A ring of 17 squares around 1/2 of a flux quantum

· A B · ·
C D E F G
H ○ ○ I J
K ○ L M N
O P Q · ·

A flux f = 1/2 threads the hole ○, and the lettered unit squares are field-free, with Neumann walls. Bound the lowest eigenvalue λ₁ of the continuum magnetic Laplacian.

Bounds, including those on the difference between two levels, are rounded outwards (lower ones down, upper ones up). Gaps and that difference come from the printed bounds.

For an upper bound, let ψ have constant modulus, and let its phase change only across the strips from the hole to the outside: H, K and P of length 1; AD, BE, IJ and LQ of length 2; LMN of length 3. They cross at right angles in L, and add like resistors, to Σ1/length = 16/3, so λ₁ ≤ π²/(17×16/3) ≤ 0.109.

From below, split ψ into its means on the squares and a remainder, which costs at least π². That gives 1/λ₁ ≤ 1/a + 1/π², where a is the lowest level of the squares' graph Laplacian, with the phase π on OP. Less 0.0392, that matrix has these Gaussian pivots:

square | neighbours | diagonal | pivot
A | B D | 1.9608 | 1.961
B | A E | 1.9608 | 1.451
C | D H | 1.9608 | 1.961
D | A C E | 2.9608 | 1.762
E | B D F | 2.9608 | 1.235
F | E G I | 2.9608 | 2.151
G | F J | 1.9608 | 1.496
H | C K | 1.9608 | 1.118
I | F J M | 2.9608 | 2.318
J | G I N | 2.9608 | 1.523
K | H O | 1.9608 | 1.030
L | M Q | 1.9608 | 1.961
M | I L N | 2.9608 | 1.784
N | J M | 1.9608 | 0.201
O | K P | 1.9608 | 0.718
P | O Q | 1.9608 | 0.568
Q | L P | 1.9608 | 0.0036

All 17 are positive, so a > 0.0392 and λ₁ ≥ 0.0390. On Crouzeix–Raviart triangles of diameter h:

h | edges | Liu's bound | linear Ritz | gap/Ritz | time
1 | 116 | 0.0449 | 0.0571 | 21% | 10 ms
1/2 | 436 | 0.0478 | 0.0527 | 9.3% | 20 ms
1/4 | 1688 | 0.0491 | 0.0511 | 3.9% | 50 ms
1/8 | 6640 | 0.04965 | 0.05041 | 1.5% | 0.3 s

Given Liu's bound on a higher level, Lehmann–Goerisch with quartic elements encloses two.

f | graph bound | given | λ₁ | λ₂ | strips' bound
1/10 | 0.00207 | λ₃ ≥ 0.314 | 0.002677 to 0.002678 | 0.2223 to 0.2225 | 3π²/6800 ≤ 0.00436
1/5 | 0.00827 | λ₃ ≥ 0.364 | 0.01061 to 0.01062 | 0.1797 to 0.1799 | 3π²/1700 ≤ 0.0175
3/10 | 0.0181 | λ₃ ≥ 0.412 | 0.02340 to 0.02341 | 0.1417 to 0.1418 | 27π²/6800 ≤ 0.0392
2/5 | 0.0308 | λ₃ ≥ 0.451 | 0.03947 to 0.03949 | 0.1102 to 0.1103 | 3π²/425 ≤ 0.0697
9/20 | 0.0364 | λ₃ ≥ 0.463 | 0.04675 to 0.04676 | 0.09915 to 0.09917 | 243π²/27200 ≤ 0.0882
1/2 | 0.0390 | λ₃ ≥ 0.467 | 0.05001 to 0.05002 | 0.09461 to 0.09462 | 3π²/272 ≤ 0.109

At f = 1/2 they avoid crossing by 0.0445 to 0.0447, and the lower quartic state has these probabilities, in percent and uncertified:

  · 7.1 8.0   ·   ·
3.8 6.1 8.0 9.2 9.9
1.6   ○   ○ 8.9 9.6
0.2   ○ 5.5 7.8 9.2
0.2 1.4 3.5   ·   ·